Checking a proposed bound for the transverse-field Ising model on a star with four arms

Each site has a spin ½ with Pauli matrices X, Y, Z, and a string is a product of these. A bound on the lowest eigenvalue E₀ is claimed by adding the numbered lines. Is the proof sound, and is the claim true?
  (a) H = −2Z₁Z₂ − 2Z₁Z₃ − 3Z₁Z₄ − 2Z₁Z₅ − X₁ − 2X₂ − 2X₃ − X₄ − 2X₅
    (1) −2X₂ − 2Z₁Z₂ ≥ −2√2, as these anticommute
    (2) −2X₃ − 2Z₁Z₃ ≥ −2√2, as these anticommute
    (3) −X₄ − 3Z₁Z₄ ≥ −√10, as these anticommute
    (4) −2X₅ − 2Z₁Z₅ ≥ −2√2, as these anticommute
    Claim: E₀ ≥ −6√2 − √10
  (b) H = 3Z₁Z₂ + 3Z₁Z₃ + 3Z₁Z₄ + 3Z₁Z₅ − X₁ − 2X₂ − 2X₃ − 2X₄ − 2X₅
    (1) −X₁ ≥ −1
    (2) −2X₂ + 3Z₁Z₂ ≥ −3, as when one string is ±1 the rest have mean 0
    (3) −2X₃ + 3Z₁Z₃ ≥ −3, as when one string is ±1 the rest have mean 0
    (4) −2X₄ + 3Z₁Z₄ ≥ −3, as when one string is ±1 the rest have mean 0
    (5) −2X₅ + 3Z₁Z₅ ≥ −3, as when one string is ±1 the rest have mean 0
    Claim: E₀ ≥ −13
  (c) H = −4Z₁Z₂ − 4Z₁Z₃ − 4Z₁Z₄ − 4Z₁Z₅ − 5X₁ − 5X₂ − 5X₃ − 5X₄ − 5X₅
    (1) −5X₁ ≥ −5
    (2) −5X₂ − 4Z₁Z₂ ≥ −5, as when one string is ±1 the rest have mean 0
    (3) −5X₃ − 4Z₁Z₃ ≥ −5, as when one string is ±1 the rest have mean 0
    (4) −5X₄ − 4Z₁Z₄ ≥ −√41, as these anticommute
    (5) −5X₅ − 4Z₁Z₅ ≥ −√41, as these anticommute
    Claim: E₀ ≥ −15 − 2√41

Proved bounds are rounded outwards (lower ones down, upper ones up). Percentages come from the rounded numbers as printed.

(a) Line by line:
(1) (−2X₂ − 2Z₁Z₂)² = 8, so the minimum is −2√2.
(2) (−2X₃ − 2Z₁Z₃)² = 8, so the minimum is −2√2.
(3) (−X₄ − 3Z₁Z₄)² = 10, so the minimum is −√10.
(4) (−2X₅ − 2Z₁Z₅)² = 8, so the minimum is −2√2.
The left sides add up to H − (−X₁), not to H. With the missing term bounded by its size, the argument proves only E₀ ≥ −2√2 − 2√2 − √10 − 2√2 − 1 = −1 − 6√2 − √10 ≥ −12.6476, against the claimed −6√2 − √10 ≈ −11.6476.

For an upper bound, start from the state with X₁ = X₂ = X₃ = X₄ = X₅ = 1. With c = cos θ and s = sin θ, U = exp(iθG/2) has U†PU = cP + i·sPG if P anticommutes with G. Apply U in turn for
  G = Z₁Y₄, c₁ = 3/5, s₁ = 4/5
  G = Z₁Y₅, c₂ = 4/5, s₂ = 3/5
  G = Z₁Y₃, c₃ = 4/5, s₃ = 3/5
  G = Z₁Y₂, c₄ = 4/5, s₄ = 3/5
Only products of the fixed strings have nonzero means in the starting state, so ⟨Z₁Z₂⟩ = s₄ = 3/5, ⟨Z₁Z₃⟩ = s₃ = 3/5, ⟨Z₁Z₄⟩ = s₁ = 4/5, ⟨Z₁Z₅⟩ = s₂ = 3/5, ⟨X₁⟩ = c₁c₂c₃c₄ = 192/625, ⟨X₂⟩ = c₄ = 4/5, ⟨X₃⟩ = c₃ = 4/5, ⟨X₄⟩ = c₁ = 3/5, ⟨X₅⟩ = c₂ = 4/5. This gives ⟨H⟩ = −2·(3/5) − 2·(3/5) − 3·(4/5) − 2·(3/5) − 192/625 − 2·(4/5) − 2·(4/5) − 3/5 − 2·(4/5) = −11.7072. That is below the claimed bound, so the claim is false.

Hence −12.6476 ≤ E₀ ≤ −11.7072, a gap of 8.0% of the trial energy's depth below the spectrum's mean (at 0). Numerically (uncertified) E₀ ≈ −11.8390, so the lower bound has 86% of the slack.

(b) Line by line:
(1) (−X₁)² = 1, so the minimum is −1.
(2) (−2X₂ + 3Z₁Z₂)² = 13, so the minimum is −√13, not −3. It is reached where no one string is ±1.
(3) (−2X₃ + 3Z₁Z₃)² = 13, so the minimum is −√13, not −3. It is reached where no one string is ±1.
(4) (−2X₄ + 3Z₁Z₄)² = 13, so the minimum is −√13, not −3. It is reached where no one string is ±1.
(5) (−2X₅ + 3Z₁Z₅)² = 13, so the minimum is −√13, not −3. It is reached where no one string is ±1.
The left sides add up to H. With lines (2), (3), (4) and (5) corrected, the argument proves only E₀ ≥ −1 − √13 − √13 − √13 − √13 = −1 − 4√13 ≥ −15.4223, against the claimed −13.

For an upper bound, take these blocks side by side (unnormalized, with Z = 1 on ↑):
  |↑↑⟩ + 3|↑↓⟩ on sites 1 and 5, with ⟨X₁⟩ = 0, ⟨Z₁⟩ = 1, ⟨X₅⟩ = 3/5, ⟨Z₁Z₅⟩ = −4/5
  |↑⟩ + 3|↓⟩ on site 2, with ⟨X₂⟩ = 3/5, ⟨Z₂⟩ = −4/5
  |↑⟩ + 3|↓⟩ on site 3, with ⟨X₃⟩ = 3/5, ⟨Z₃⟩ = −4/5
  |↑⟩ + 3|↓⟩ on site 4, with ⟨X₄⟩ = 3/5, ⟨Z₄⟩ = −4/5
A term's mean is the product of its parts' means in the blocks. This gives ⟨H⟩ = 3·(−4/5) + 3·(−4/5) + 3·(−4/5) + 3·(−4/5) − 2·(3/5) − 2·(3/5) − 2·(3/5) − 2·(3/5) = −72/5 = −14.4. That is below the claimed bound, so the claim is false.

Hence −15.4223 ≤ E₀ ≤ −14.4, a gap of 7.1% of the trial energy's depth below the spectrum's mean (at 0). Numerically E₀ ≈ −14.5737, so the lower bound has 83% of the slack.

(c) Line by line:
(1) (−5X₁)² = 25, so the minimum is −5.
(2) (−5X₂ − 4Z₁Z₂)² = 41, so the minimum is −√41, not −5. It is reached where no one string is ±1.
(3) (−5X₃ − 4Z₁Z₃)² = 41, so the minimum is −√41, not −5. It is reached where no one string is ±1.
(4) (−5X₄ − 4Z₁Z₄)² = 41, so the minimum is −√41.
(5) (−5X₅ − 4Z₁Z₅)² = 41, so the minimum is −√41.
The left sides add up to H. With lines (2) and (3) corrected, the argument proves only E₀ ≥ −5 − √41 − √41 − √41 − √41 = −5 − 4√41 ≥ −30.6125, against the claimed −15 − 2√41 ≈ −27.8062.

For an upper bound, start from the state with X₁ = X₂ = X₃ = X₄ = X₅ = 1. Apply U in turn for
  G = Y₁Z₂, c₁ = 12/13, s₁ = 5/13
  G = Z₁Y₅, c₂ = 12/13, s₂ = 5/13
  G = Z₁Y₃, c₃ = 12/13, s₃ = 5/13
  G = Z₁Y₄, c₄ = 12/13, s₄ = 5/13
Then ⟨Z₁Z₂⟩ = s₁ = 5/13, ⟨Z₁Z₃⟩ = s₃ = 5/13, ⟨Z₁Z₄⟩ = s₄ = 5/13, ⟨Z₁Z₅⟩ = s₂ = 5/13, ⟨X₁⟩ = c₁c₂c₃c₄ = 20736/28561, ⟨X₂⟩ = c₁ = 12/13, ⟨X₃⟩ = c₃ = 12/13, ⟨X₄⟩ = c₄ = 12/13, ⟨X₅⟩ = c₂ = 12/13. This gives ⟨H⟩ = −4·(5/13) − 4·(5/13) − 4·(5/13) − 4·(5/13) − 5·(20736/28561) − 5·(12/13) − 5·(12/13) − 5·(12/13) − 5·(12/13) ≤ −28.2455. That is below the claimed bound, so the claim is false.

Hence −30.6125 ≤ E₀ ≤ −28.2455, a gap of 8.4% of the trial energy's depth below the spectrum's mean (at 0). Numerically E₀ ≈ −28.3957, so the lower bound has 94% of the slack.